Bounds on the magnetization curve of the spin-1/2 Heisenberg antiferromagnet on the bilayer honeycomb lattice, J = (1, 2/3)

Spins 1/2 sit on the infinite bilayer honeycomb lattice. Its 2D cell has four sites (A1 to A4), and A2(−1,0) is A2 shifted by (−1,0) cells. Each cell's eight bonds form two symmetry classes:
class 1, J₁ = 1: A1–A2, A1–A2(−1,0), A1–A2(0,−1), A3–A4, A3–A4(1,0), A3–A4(0,1) (in a layer, making separate nets)
class 2, J₂ = 2/3: A1–A4, A2–A3 (rungs, making dimers)
H = Σ J Sᵢ·Sⱼ − h Σ Sᶻᵢ counts each bond once, with ħ = 1. Bound the ground-state energy per site e at every h ≥ 0, and the field h* at which all spins become polarized.

Decimal bounds and ranges are rounded outwards (lower ends down, upper ends up). Gaps and the trial energy's size come from the rounded bounds.

Let c₁, c₂ be the mean of ⟨S·S⟩ over each class, and m that of ⟨Sᶻ⟩. Then e = (3/2)c₁ + (1/3)c₂ − hm. A piece with total spin T has Tᶻ ≤ T, so any rising line under its levels, plotted against T, is an operator inequality in Tᶻ. Averaged over the piece's symmetry copies, it holds for these means in any state. S₁, S₂, … are a piece's spins as listed, and a sum of spins shares its letter with its quantum number.

The bond A1–A2 has levels −3/4, 1/4 at T = 0, 1, so c₁ ≥ max[−3/4, 2m − 3/4].
The bond A1–A4 likewise gives c₂ ≥ max[−3/4, 2m − 3/4].
(a) On the four-arm star {A1, A2, A4, A2(−1,0), A2(0,−1)}, K = S₂+S₃+S₄+S₅ and T = S₁+K give S₁·K = (1/2)T(T+1) − (1/2)K(K+1) − 3/8. Its lowest level for each T is −1, −3/2, 1 at T = 1/2, 3/2, 5/2, and Tᶻ averages to 5m. So
  3c₁ + c₂ ≥ max[−3/2, (25/2)m − 21/4].
(b) On the three-arm star {A1, A2, A2(−1,0), A2(0,−1)}, K = S₂+S₃+S₄ and T = S₁+K give S₁·K = (1/2)T(T+1) − (1/2)K(K+1) − 3/8. Its lowest level for each T is −3/4, −5/4, 3/4 at T = 0, 1, 2, and Tᶻ averages to 4m. So
  3c₁ ≥ max[−5/4, 8m − 13/4].

Minimizing e under these, with c₁ ≤ 1/4, c₂ ≤ 1/4 and |m| ≤ 1/2, gives a broken line:
h | optimal c₁, c₂ | optimal m | e ≥
0 to 1 | −5/12, −1/4 | 1/6 | −17/24 − (1/6)h
1 to 11/3 | −3/8, −3/8 | 3/16 | −11/16 − (3/16)h
above 11/3 | 1/4, 1/4 | 1/2 | 11/24 − (1/2)h
As e is concave in h, and its slope is at least −1/2, only the corners need proof, each by a positive combination of the inequalities:
  h = 0: e = (1/3)(3c₁ + c₂) + (1/2)c₁ ≥ −1/2 − 5/24 = −17/24
  h = 1: e = (1/2)(c₁ − 2m) + (1/3)(3c₁ + c₂) ≥ −3/8 − 1/2 = −7/8
  h = 11/3: e = (3/2)(c₁ − 2m) + (1/3)(c₂ − 2m) ≥ −9/8 − 1/4 = −11/8

Trial states give upper bounds. In the cone state the spins have azimuth 0° at A1, 180° at A2, 0° at A3, 180° at A4 in every cell, and one polar angle θ. So e ≤ −(11/24) sin²θ + (11/24) cos²θ − (1/2)h cos θ, which is least at cos θ = (3/11)h, up to 1.
State 1 has A1 and A3 down and the rest up: c₁ = −1/4, c₂ = −1/4 and m = 0, so e ≤ −11/24.
State 2 has all spins up: c₁ = 1/4, c₂ = 1/4 and m = 1/2, so e ≤ 11/24 − (1/2)h.

The pieces are added one at a time below. Gaps are relative to 0.458, the size of the trial energy at h = 0. The last column is what the inequalities allow once e is at most the trial energy, before that is rounded.
h | e ≥ from bonds | with (a) | with (b) | e ≤ | gap | m over its saturated value
0 | −1.375 | −0.792 | −0.709 | −0.458 (state 1) | 55% | ≤ 0.50
1 | −1.375 | −0.875 | −0.875 | −0.526 (cone) | 76% | ≤ 0.64
2 | −1.375 | −1.063 | −1.063 | −0.731 (cone) | 72% | 0.02 to 0.78
3 | −1.375 | −1.250 | −1.250 | −1.071 (cone) | 39% | 0.24 to 0.91

Above h = 11/3 the lower bound equals the polarized state's energy, so h* ≤ 11/3 < 3.667. The cone is lower than that state up to h = 11/3. So h* = 11/3 exactly.